Effective mass along ∇y from the ground state's density, in an orthorhombic lattice with space group Pnc2

In the infinite continuum, H = −∇² + (∇²√ρ)/√ρ has ground state √ρ, where

ρ = 1 − 0.4 C₁ + 0.5 C₂ − 0.35 C₃ − 0.4 C₄
C₁ = cos x
C₂ = sin x sin y
C₃ = cos y cos z
C₄ = cos x cos y sin z

The coordinates are the phases of the reciprocal basis vectors, in which ∇² = ∂x² + 1.5∂y² + 2∂z². For small k along ∇y the lowest band is φ|k|². Bound φ = m/m*, which is also a mean-field condensate's superfluid fraction at this density.

Bounds are rounded outwards (lower ones down, upper ones up). Percentages come from the printed numbers.

For periodic u, the state √ρ exp(iκ(y + u)) has energy κ²J, where J = ⟨ρ|∇(y + u)|²⟩ is a mean over the cell. The best u is exact to order κ², so φ = min J/1.5. Subdividing the cell proves 0.06 ≤ ρ ≤ 1.94, so φ ≥ 0.06. By Cauchy–Schwarz, any conserved current also gives a lower bound. A uniform one gives φ ≥ 1/⟨1/ρ⟩ ≥ 0.72, and straight streamlines (Leggett) the mean of each line's harmonic mean, φ ≥ 0.86. At fixed y, ρ averages to 1, so no u(y) improves on φ ≤ 1.

Any u has a residual r = ∇·ρ∇(y + u), and correcting it would lower J by exactly ⟨r (−∇·ρ∇)⁻¹ r⟩. Replacing ρ there by its extremes puts the minimum between J − R/0.06 and J − R/1.94, where R = ⟨r (−∇²)⁻¹ r⟩. These 16 waves are needed, with −∇²f = tf:

wave | t | mean square
f₁ = sin x cos y | 2.5 | 1/4
f₂ = sin y cos z | 3.5 | 1/4
f₃ = cos x sin y sin z | 4.5 | 1/8
f₄ = sin x cos z | 3 | 1/4
f₅ = sin y sin z | 3.5 | 1/4
f₆ = cos x sin y cos z | 4.5 | 1/8
f₇ = sin 2x cos y | 5.5 | 1/4
f₈ = sin 2x sin z | 6 | 1/4
f₉ = sin 2y | 6 | 1/2
f₁₀ = cos 2x sin y sin z | 7.5 | 1/8
f₁₁ = sin x cos 2y cos z | 9 | 1/8
f₁₂ = cos 2x sin 2y | 10 | 1/4
f₁₃ = sin 2x cos 2y sin z | 12 | 1/8
f₁₄ = sin 2y cos 2z | 14 | 1/4
f₁₅ = cos x sin 2y sin 2z | 15 | 1/8
f₁₆ = cos 2x sin 2y cos 2z | 18 | 1/8

∇y·∇C₁ = 0, ∇y·∇C₂ = 1.5 f₁, ∇y·∇C₃ = −1.5 f₂ and ∇y·∇C₄ = −1.5 f₃. So u = 0 has r = 0.75 f₁ + 0.525 f₂ + 0.6 f₃ and R = 0.75²×(1/4)/2.5 + 0.525²×(1/4)/3.5 + 0.6²×(1/8)/4.5 ≈ 0.08594, giving 0.045 ≤ φ ≤ 0.971, which gains nothing from below. Next vary u in f₁, f₂ and f₃.

−∇·(C₁∇f₁) = (7/4) f₇
−∇·(C₂∇f₁) = (3/4) f₉ − (5/4) f₁₂
−∇·(C₃∇f₁) = (1/2) f₄ + 2 f₁₁
−∇·(C₄∇f₁) = (1/2) f₈ + (5/4) f₁₃
−∇·(C₁∇f₂) = (7/2) f₆
−∇·(C₂∇f₂) = f₄ − (5/2) f₁₁
−∇·(C₃∇f₂) = (3/4) f₉ + (7/4) f₁₄
−∇·(C₄∇f₂) = (7/4) f₁₅
−∇·(C₁∇f₃) = (7/4) f₅ + (11/4) f₁₀
−∇·(C₂∇f₃) = f₈ − (7/4) f₁₃
−∇·(C₃∇f₃) = 2 f₁₅
−∇·(C₄∇f₃) = (3/8) f₉ + (5/8) f₁₂ − (7/8) f₁₄ − (9/8) f₁₆

With coefficients c₁, c₂ and c₃, J = 1.5 − 0.375 c₁ − 0.2625 c₂ − 0.15 c₃ + 0.625 c₁² + 0.875 c₂² + 0.5625 c₃². Near its minimum, u = 0.3 f₁ + 0.15 f₂ + 0.13 f₃ has J ≈ 1.4141 and
r = 0.015 f₃ − 0.0225 f₄ + 0.091 f₅ + 0.21 f₆ + 0.21 f₇ − 0.005 f₈ − 0.053625 f₉ + 0.143 f₁₀ + 0.3975 f₁₁ + 0.22 f₁₂ + 0.26375 f₁₃ + 0.046375 f₁₄ + 0.196 f₁₅ − 0.0585 f₁₆.
Then R ≈ 0.00896 (its largest parts being 24% from f₁₁, 22% from f₇ and 14% from f₆), so 0.843 ≤ φ ≤ 0.940. The best u has the symmetry of ∇y·∇ρ, and all such waves up to a cutoff give:

symmetrized waves in u | J/1.5 ≤ | φ ≥ | φ ≤ | width/(1 − φ) | time
7 with t ≤ 4.5 | 0.942 | 0.857 | 0.939 | 125% | 0.8 ms
16 with t ≤ 9 | 0.938 | 0.898 | 0.937 | 59% | 0.7 ms
36 with t ≤ 15.5 | 0.9352 | 0.9258 | 0.9349 | 14% | 0.9 ms
80 with t ≤ 25.5 | 0.9345 | 0.9320 | 0.9345 | 3.8% | 1 ms
177 with t ≤ 44 | 0.93428 | 0.93369 | 0.93426 | 0.87% | 4 ms
392 with t ≤ 75 | 0.934211 | 0.934112 | 0.934208 | 0.15% | 7 ms

So 1.07042 ≤ m*/m ≤ 1.07054. The table's percentages take 1 − φ as 0.065792. Second order in ρ − 1 gives 1 − 0.08594/1.5, which is provably too high, by about 13% of 1 − φ. Along ∇x, φ lies in [0.8749, 0.8751], so that direction is heavier. Along ∇z, φ lies in [0.9686, 0.9687], so that direction is lighter.

Changing the modulation gives:

ρ | second order | certified φ
1 − 0.2 C₁ + 0.25 C₂ − 0.175 C₃ − 0.2 C₄ | 0.9857 | [0.9852, 0.9853]
1 + 0.5 C₂ − 0.35 C₃ − 0.4 C₄ | 0.9427 | [0.9390, 0.9391]
1 − 0.4 C₁ − 0.35 C₃ − 0.4 C₄ | 0.9802 | [0.9775, 0.9776]
1 − 0.4 C₁ + 0.5 C₂ − 0.4 C₄ | 0.9558 | [0.9509, 0.9510]
1 − 0.4 C₁ + 0.5 C₂ − 0.35 C₃ | 0.9494 | [0.9434, 0.9435]